Building the Kantorovich potential of seven electrons on 8 sites of a body-centred cubic lattice

A finite lattice model has seven electrons, at most two per site. With coordinates in units of 1/√3, the sites are A (1,1,0), B (0,0,1), C (2,0,1), D (0,2,1), E (2,2,1), F (1,1,2), G (3,1,2), H (2,0,3). The Coulomb pair energy 60/r is rounded to w = 60, 52, 37, 31, 30 at squared distances r² = 1, 4/3, 8/3, 11/3, 4. A pair on one site has w = 90. The mean occupations are ρ = A 0.55, B 1.3, C 1.4, D 0.35, E 0.4, F 1.15, G 0.75, H 1.1. A plan is a mixture of configurations (lists of occupied sites) with these means, and V is the least mean repulsion of any plan. No quantum state with these occupations has less.

The pair energies are
   A  B  C  D  E  F  G  H
A 90 60 60 60 60 52 37 31
B    90 52 52 37 60 31 37
C       90 37 52 60 60 52
D          90 52 60 31 30
E             90 60 60 37
F                90 52 60
G                   90 60
H                      90

Given any potential u on the sites, call a configuration's repulsion minus its sum of u its net energy. If c is the lowest of the 1016 net energies, averaging gives V ≥ c + Σ u_i ρ_i. Start from the Fermi–Amaldi potential, 6/7 of Σ_j w_ij ρ_j, rounded: u = A 324, B 333, C 370, D 283, E 311, F 381, G 320, H 323. The lowest is ABCDFGH, with c = 1034 − 324 − 333 − 370 − 283 − 381 − 320 − 323 = −1300, so V ≥ −1300 + 2386 = 1086.

If every lowest configuration has at most k electrons in a set S, but ρ(S) > k, raising u on S by δ gains δ(ρ(S) − k), until a fuller configuration ties. Each step scans many sets for an S with a large gain. It lists the configurations that are lowest, then one that ties with them soonest and its present net energy.
1. S = ABCEFH has ρ = 5.9 but gets 5 from ABCDFGH. ABCEFHH has 7 there, at 1077 − 324 − 333 − 370 − 311 − 381 − 323 − 323 = −1288, so δ = 12/2 = 6. Now u = (330, 339, 376, 283, 317, 387, 320, 329), c = −1330, V ≥ 1091.4.
2. S = ABC has ρ = 3.25 but gets 3 from ABCDFGH, ABCEFHH, ABCFFGH, BBCEFGH, BCCDEHH. ABBCFGH has 4 there, at 1094 − 330 − 339 − 339 − 376 − 387 − 320 − 329 = −1326, so δ = 4. Now u = (334, 343, 380, 283, 317, 387, 320, 329), c = −1342, V ≥ 1092.4.
3. S = BCDF has ρ = 4.2 but gets at most 4 from ABBCFGH, ABCDFGH, ABCEFHH, ABCFFGH, BBCEFGH, BCCDEHH. BBCCEFH has 5 there, at 1141 − 343 − 343 − 380 − 380 − 317 − 387 − 329 = −1338, so δ = 4. Now u = (334, 347, 384, 287, 317, 391, 320, 329), c = −1358, V ≥ 1093.2.
4. S = ACEG has ρ = 3.1 but gets 3 from ABBCFGH, ABCDFGH, ABCFFGH, BBCCEFH, BBCEFGH, BCCDEFH, BCCDEHH. ABCEFGH has 4 there, at 1070 − 334 − 347 − 384 − 317 − 391 − 320 − 329 = −1352, so δ = 6. Now u = (340, 347, 390, 287, 323, 391, 326, 329), c = −1376, V ≥ 1093.8.
5. S = CG has ρ = 2.15 but gets 2 from ABBCFGH, ABCDFGH, ABCEFGH, ABCFFGH, BBCCEFH, BBCEFGH, BCCDEFH, BCCDEHH. ABCCFGH has 3 there, at 1138 − 340 − 347 − 390 − 390 − 391 − 326 − 329 = −1375, so δ = 1. Now u = (340, 347, 391, 287, 323, 391, 327, 329), c = −1378, V ≥ 1093.95.

The lowest configurations can now be mixed into ρ, and such a plan attains the bound:
probability | configuration | repulsion | sum of u
0.25 | ABCFFGH | 1138 | 2516
0.15 | ABBCFGH | 1094 | 2472
0.15 | BBCEFGH | 1077 | 2455
0.15 | BCCDEFH | 1081 | 2459
0.1 | ABCCFGH | 1138 | 2516
0.1 | BCCDEHH | 1019 | 2397
0.05 | ABCDFGH | 1034 | 2412
0.05 | BCCDFGH | 1085 | 2463
Hence V = 0.25·1138 + 0.15·1094 + 0.15·1077 + 0.15·1081 + 0.1·1138 + 0.1·1019 + 0.05·1034 + 0.05·1085 = 1093.95, which is 297.21 below the mean field, ½Σ_ij w_ij ρ_i ρ_j = 1391.16. Relative to that 297.21, the gap was 2.7% initially, 0.86% after step 1, 0.25% after step 3 and 0.050% after step 4.

An error in the potential leaves the bound valid, at this price:
change | a lowest configuration | change in c | change in Σ u_i ρ_i | loss
u_C + 5 | ABCCFGH | −10 | 7 | 3
u_C − 5 | ABBCFGH | 5 | −7 | 2
u_F + 5 | ABCFFGH | −10 | 5.75 | 4.25
u_F − 5 | BCCDEHH | 0 | −5.75 | 5.75
u_G + 5 | ABBCFGH | −5 | 3.75 | 1.25
u_G − 5 | BBCCEFH | 0 | −3.75 | 3.75
u_E + 5 | ABCEFGH | −5 | 2 | 3
u_E − 5 | ABBCFGH | 0 | −2 | 2